10 bosons with Coulomb and linear forces in 3D

In the 3D continuum (ħ = 1), 10 bosons have H = Σ pᵢ²/2 + Σ (−1/rᵢⱼ + 2rᵢⱼ), with 45 pairs. Bound the lowest energy E at zero total momentum.

Final and intermediate bounds are rounded outwards (lower ones down, upper ones up), with their coefficients rounded in the safe direction. Gaps come from the printed numbers.

1. Hall and Post's identity. At zero total momentum Σ pᵢ² = Σ (pᵢ − pⱼ)²/10, so H is 1/5 of a sum over pairs of h = −∇² − 5/r + 10r.

2. A Coulomb envelope. Positive powers of r are convex in 1/r, so they lie above their tangents, and −∇² − g/r ≥ −g²/(2ℓ + 2)² at angular momentum ℓ.
Touching at r = 0.3, h ≥ −∇² + 6 − 5.9/r ≥ 6 − 5.9²/4 ≥ −2.703.
So E ≥ 9(−2.703) ≥ −24.33.

3. Local energies. If φu > 0 and Q = r(h − ε)(φu)/φ ≥ 0, then h ≥ ε at that angular momentum, by Barta's inequality. The polynomial u is the series solution of Q = 0, cut off and rounded down.
ε = −1.8, φ = exp(−4r): Q = −ru″ − (2 − 8r)u′ + (3 − 14.2r + 10r²)u.
Then u = 1 + 1.5r gives Q ≥ 2.3r − 11.3r² + 15r³ ≥ 0, as 11.3² ≤ 4·2.3·15.
ε = −1.42, φ = exp(−4.8r): Q = −ru″ − (2 − 9.6r)u′ + (4.6 − 21.62r + 10r²)u.
Then u = 1 + 2.3r + 1.84r² gives Q ≥ 4.066r² − 16.79r³ + 18.4r⁴ ≥ 0, as 16.79² ≤ 4·4.066·18.4.
ε = −1.28, φ = exp(−5.4r): Q = −ru″ − (2 − 10.8r)u′ + (5.8 − 27.88r + 10r²)u.
Then u = 1 + 2.9r + 3.376r² + 1.804r³ gives Q ≥ 0.004r + 0.0024r² + 3.7899r³ − 16.536r⁴ + 18.04r⁵ ≥ 0, as 16.536² ≤ 4·3.7899·18.04.
ε = −1.234, φ = exp(−6r): Q = −ru″ − (2 − 12r)u′ + (7 − 34.766r + 10r²)u.
Then u = 1 + 3.5r + 5.289r² + 4.356r³ + 1.921r⁴ gives Q ≥ 0.006r² + 0.010626r³ + 7.1043r⁴ − 23.226r⁵ + 19.21r⁶ ≥ 0, as 23.226² ≤ 4·7.1043·19.21.
The first polynomial gives E ≥ 9(−1.8) = −16.2, and the last E ≥ 9(−1.234) ≥ −11.11.

4. A trial state. With all 10 in exp(−r²/2), the relative motion has the oscillator energy 27/2, half of it kinetic, and Σ⟨1/rᵢⱼ⟩ = 45·√(2/π) ≥ 35.904 and Σ⟨rᵢⱼ⟩ = 45·2√(2/π) ≤ 71.810.

5. The upper bound. Stretching that state by t gives ⟨H⟩ ≤ 27/(4t²) − 35.904/t + 143.62t. At t = 0.284, E ≤ −1.94.

Result: −11.11 ≤ E ≤ −1.94. Relative to the trial state's kinetic energy, (27/4)/0.284² ≈ 83.7, the gaps are 26.8% (Coulomb envelope), 17.0% (first polynomial) and 11.0% (last polynomial). The pair's numerical solution, which guided each ε, would give −10.84 (uncertified).

Second case. 10 bosons have H = Σ pᵢ²/2 + Σ (−1/rᵢⱼ + 5rᵢⱼ), with 45 pairs.

1. Hall and Post's identity. At zero total momentum Σ pᵢ² = Σ (pᵢ − pⱼ)²/10, so H is 1/5 of a sum over pairs of h = −∇² − 5/r + 25r.

2. A Coulomb envelope.
Touching at r = 0.3, h ≥ −∇² + 15 − 7.25/r ≥ 15 − 7.25²/4 ≥ 1.85.
So E ≥ 9·1.85 ≥ 16.6.

3. Local energies.
ε = 3.5, φ = exp(−5r): Q = −ru″ − (2 − 10r)u′ + (5 − 28.5r + 25r²)u.
Then u = 1 + 2.5r gives Q ≥ 9r − 46.3r² + 62.5r³ ≥ 0, as 46.3² ≤ 4·9·62.5.
ε = 4.3, φ = exp(−5.9r): Q = −ru″ − (2 − 11.8r)u′ + (6.8 − 39.11r + 25r²)u.
Then u = 1 + 3.4r + 4.0r² gives Q ≥ 0.13r + 13.6r² − 71.5r³ + 100r⁴ ≥ 0, as 71.5² ≤ 4·13.6·100.
ε = 4.68, φ = exp(−6.8r): Q = −ru″ − (2 − 13.6r)u′ + (8.6 − 50.92r + 25r²)u.
Then u = 1 + 4.3r + 7.42r² + 5.97r³ gives Q ≥ 0.02r + 0.04r² + 24.59r³ − 118.5r⁴ + 149.2r⁵ ≥ 0, as 118.5² ≤ 4·24.59·149.2.
ε = 4.82, φ = exp(−7.6r): Q = −ru″ − (2 − 15.2r)u′ + (10.2 − 62.58r + 25r²)u.
Then u = 1 + 5.1r + 11.16r² + 13.24r³ + 8.394r⁴ gives Q ≥ 0.058r² + 0.0192r³ + 46.414r⁴ − 194.30r⁵ + 209.85r⁶ ≥ 0, as 194.30² ≤ 4·46.414·209.85.
The first polynomial gives E ≥ 9·3.5 = 31.5, and the last E ≥ 9·4.82 ≥ 43.3.

4. A trial state. As in the last case.

5. The upper bound. Stretching that state by t gives ⟨H⟩ ≤ 27/(4t²) − 35.904/t + 359.05t. At t = 0.24, E ≤ 53.8.

Result: 43.3 ≤ E ≤ 53.8. Relative to the trial state's kinetic energy, (27/4)/0.24² ≈ 117, the gaps are 31.8% (Coulomb envelope), 19.1% (first polynomial) and 9.0% (last polynomial). The pair's numerical solution would give 44.3 (uncertified).

Third case. 10 bosons have H = Σ pᵢ²/2 + Σ (−1/rᵢⱼ + 12rᵢⱼ), with 45 pairs.

1. Hall and Post's identity. At zero total momentum Σ pᵢ² = Σ (pᵢ − pⱼ)²/10, so H is 1/5 of a sum over pairs of h = −∇² − 5/r + 60r.

2. A Coulomb envelope.
Touching at r = 0.24, h ≥ −∇² + 28.8 − 8.456/r ≥ 28.8 − 8.456²/4 ≥ 10.92.
So E ≥ 9·10.92 ≥ 98.2.

3. Local energies.
ε = 14.0, φ = exp(−6r): Q = −ru″ − (2 − 12r)u′ + (7 − 50r + 60r²)u.
Then u = 1 + 3.5r gives Q ≥ 16.5r − 115r² + 210r³ ≥ 0, as 115² ≤ 4·16.5·210.
ε = 15.6, φ = exp(−7.3r): Q = −ru″ − (2 − 14.6r)u′ + (9.6 − 68.89r + 60r²)u.
Then u = 1 + 4.8r + 7.87r² gives Q ≥ 0.05r + 34.68r² − 254.2r³ + 472.2r⁴ ≥ 0, as 254.2² ≤ 4·34.68·472.2.
ε = 16.2, φ = exp(−8.6r): Q = −ru″ − (2 − 17.2r)u′ + (12.2 − 90.16r + 60r²)u.
Then u = 1 + 6.1r + 14.86r² + 16.87r³ gives Q ≥ 0.02r + 0.06r² + 102.52r³ − 629.40r⁴ + 1012.2r⁵ ≥ 0, as 629.40² ≤ 4·102.52·1012.2.
ε = 16.49, φ = exp(−9.7r): Q = −ru″ − (2 − 19.4r)u′ + (14.4 − 110.58r + 60r²)u.
Then u = 1 + 7.2r + 22.13r² + 36.76r³ + 32.68r⁴ gives Q ≥ 0.02r² + 0.0406r³ + 269.43r⁴ − 1408.2r⁵ + 1960.8r⁶ ≥ 0, as 1408.2² ≤ 4·269.43·1960.8.
The first polynomial gives E ≥ 9·14.0 = 126, and the last E ≥ 9·16.49 ≥ 148.4.

4. A trial state. As in the last case.

5. The upper bound. Stretching that state by t gives ⟨H⟩ ≤ 27/(4t²) − 35.904/t + 861.72t. At t = 0.196, E ≤ 161.5.

Result: 148.4 ≤ E ≤ 161.5. Relative to the trial state's kinetic energy, (27/4)/0.196² ≈ 176, the gaps are 36.0% (Coulomb envelope), 20.2% (first polynomial) and 7.4% (last polynomial). The pair's numerical solution would give 150.9 (uncertified).